The one-dimensional soft-Coulomb model of H₄⁺

Three electrons on a continuous line repel by w(r) = 1/√(r² + 1), in atomic units. Fixed nuclei of charges 1, 1, 1 and 1 at x = −6, −2, 2 and 6 attract each with v(x) = −1/√((x + 6)² + 1) − 1/√((x + 2)² + 1) − 1/√((x − 2)² + 1) − 1/√((x − 6)² + 1). E is the lowest doublet, and E′ the second doublet. Nuclear repulsion is not included.

Bounds, including those on v, orbital energies and Onsager's cost, are rounded outwards (lower ones down, upper ones up). Gaps come from the printed numbers.

Cutting the line at ±14 with Neumann conditions can only lower E, and v ≥ −0.320 outside. With one, two or three electrons out there, their repulsion dropped and the rest bounded as below, the energy is at least −2.440 − 0.320 = −2.760, −1.365 − 2 × 0.320 = −2.005 or −3 × 0.320 = −0.960. So a lower bound for |x| < 14 holds on the whole line, up to −2.760.

At the nuclei, v(2) = −1/√65 − 1/√17 − 1 − 1/√17 = −1.609 and v(6) = −1/√145 − 1/√65 − 1/√17 − 1 = −1.450. Inside the cuts, orbitals 1 to 4 have energies of at least −1.365, −1.277, −1.147, −1.100. Dropping w gives E ≥ −2 × 1.365 − 1.277 = −4.007.

Onsager: w is positive definite, so the three electrons with countercharges 0.6, 0.7, 0.7 and 0.6 at −6, −2, 2 and 6 have energy ≥ 0, self-terms included. In place of their repulsion, v becomes −0.4/√((x + 6)² + 1) − 0.3/√((x + 2)² + 1) − 0.3/√((x − 2)² + 1) − 0.4/√((x − 6)² + 1), at a cost of ½(3 + 0.6² + 0.7² + 0.7² + 0.6²)w(0) + 1.33w(4) + 0.84w(8) + 0.36w(12) ≤ 2.807. The new levels inside the cuts give E ≥ −2 × 0.441 − 0.402 − 2.807 = −4.091, worse than dropping w.

A preliminary trial state gives E ≤ −3.22. Bazley's inequality w ≥ P[P(w + c)⁻¹P]⁻¹P − c holds for any projection P and shift c > 0. If P keeps the orbital products with energy under the cutoff −3.22 + 3c, all others stay at or above −3.22, and a finite matrix gives the bound. Projected singly, the pairs in the orbitals (1,1,2), even or odd under exchange, would trade means for harmonic means:
pair | number | ⟨w⟩ | 1/⟨1/(w + 0.1)⟩ − 0.1
(1,1) even | 1 | 0.484 | 0.373
(1,2) odd | 1.5 | 0.411 − 0.171 ≈ 0.240 | 0.213
(1,2) even | 0.5 | 0.411 + 0.171 ≈ 0.582 | 0.465
First order is about −4.007 + 0.484 + 1.5 × 0.240 + 0.5 × 0.582 ≈ −2.872. The cutoff −2.92 keeps 78 doublets and gives −3.223. The best trial state's main configurations in the first eight orbitals have these uncertified weights.
orbitals | energy | in that matrix's lowest state | in the best trial state
(1,2,3) | −1.365 − 1.277 − 1.147 = −3.789 | 0.2662 | 0.2672
(1,3,4) | −1.365 − 1.147 − 1.100 = −3.612 | 0.2237 | 0.2254
(1,1,2) | −2 × 1.365 − 1.277 = −4.007 | 0.2168 | 0.2130
(1,1,4) | −2 × 1.365 − 1.100 = −3.830 | 0.2030 | 0.2011
(2,2,4) | −2 × 1.277 − 1.100 = −3.654 | 0.0227 | 0.0225
(3,3,4) | −2 × 1.147 − 1.100 = −3.394 | 0.0149 | 0.0157
(2,3,3) | −1.277 − 2 × 1.147 = −3.571 | 0.0146 | 0.0141
all others | – | 0.0381 | 0.0410

Rayleigh–Ritz with walls at ±14 gives upper bounds, and gaps are relative to w's effect, 0.786.
c | cutoff | Neumann states | lower | upper | gap | time
0.1 | −2.92 | 78 | −3.2221 | −3.2205 | 0.20% | 40 ms
0.3 | −2.32 | 237 | −3.22136 | −3.22101 | 0.045% | 40 ms
0.7 | −1.12 | 895 | −3.221175 | −3.221104 | 0.0090% | 0.32 s
At the fixed cutoff −2.32, c = 0.015 gives −3.22162, c = 0.15 gives −3.22146, c = 0.3 gives −3.22136 and c = 0.33 gives only the omitted states' −2.32 − 3 × 0.33 = −3.31. Altogether −3.221175 ≤ E ≤ −3.221104.

The same method encloses the other state.
state | bound without w (inside the cuts) | main orbitals and weight | lower | upper | minus E
second doublet | −3.919 | (1,2,4), 33% | −3.210577 | −3.210482 | [0.010527, 0.010693]

Moving the four nuclei gives:
spacings | nuclear repulsion | that plus E | E′ − E
3, 3, 3 | 3w(3) + 2w(6) + w(9) = 1.3879 | [−2.27088, −2.27059] | [0.04040, 0.04105]
3.5, 3.5, 3.5 | 3w(3.5) + 2w(7) + w(10.5) = 1.2018 | [−2.21319, −2.21289] | [0.02096, 0.02164]
4, 4, 4 | 3w(4) + 2w(8) + w(12) = 1.0587218 | [−2.162454, −2.162382] | [0.010527, 0.010693]
4.5, 4.5, 4.5 | 3w(4.5) + 2w(9) + w(13.5) = 0.9455 | [−2.12146, −2.12138] | [0.00496, 0.00513]
5.5, 5.5, 5.5 | 3w(5.5) + 2w(11) + w(16.5) = 0.7782 | [−2.06639, −2.06633] | [0.00094, 0.00110]
The total rises at each step outwards.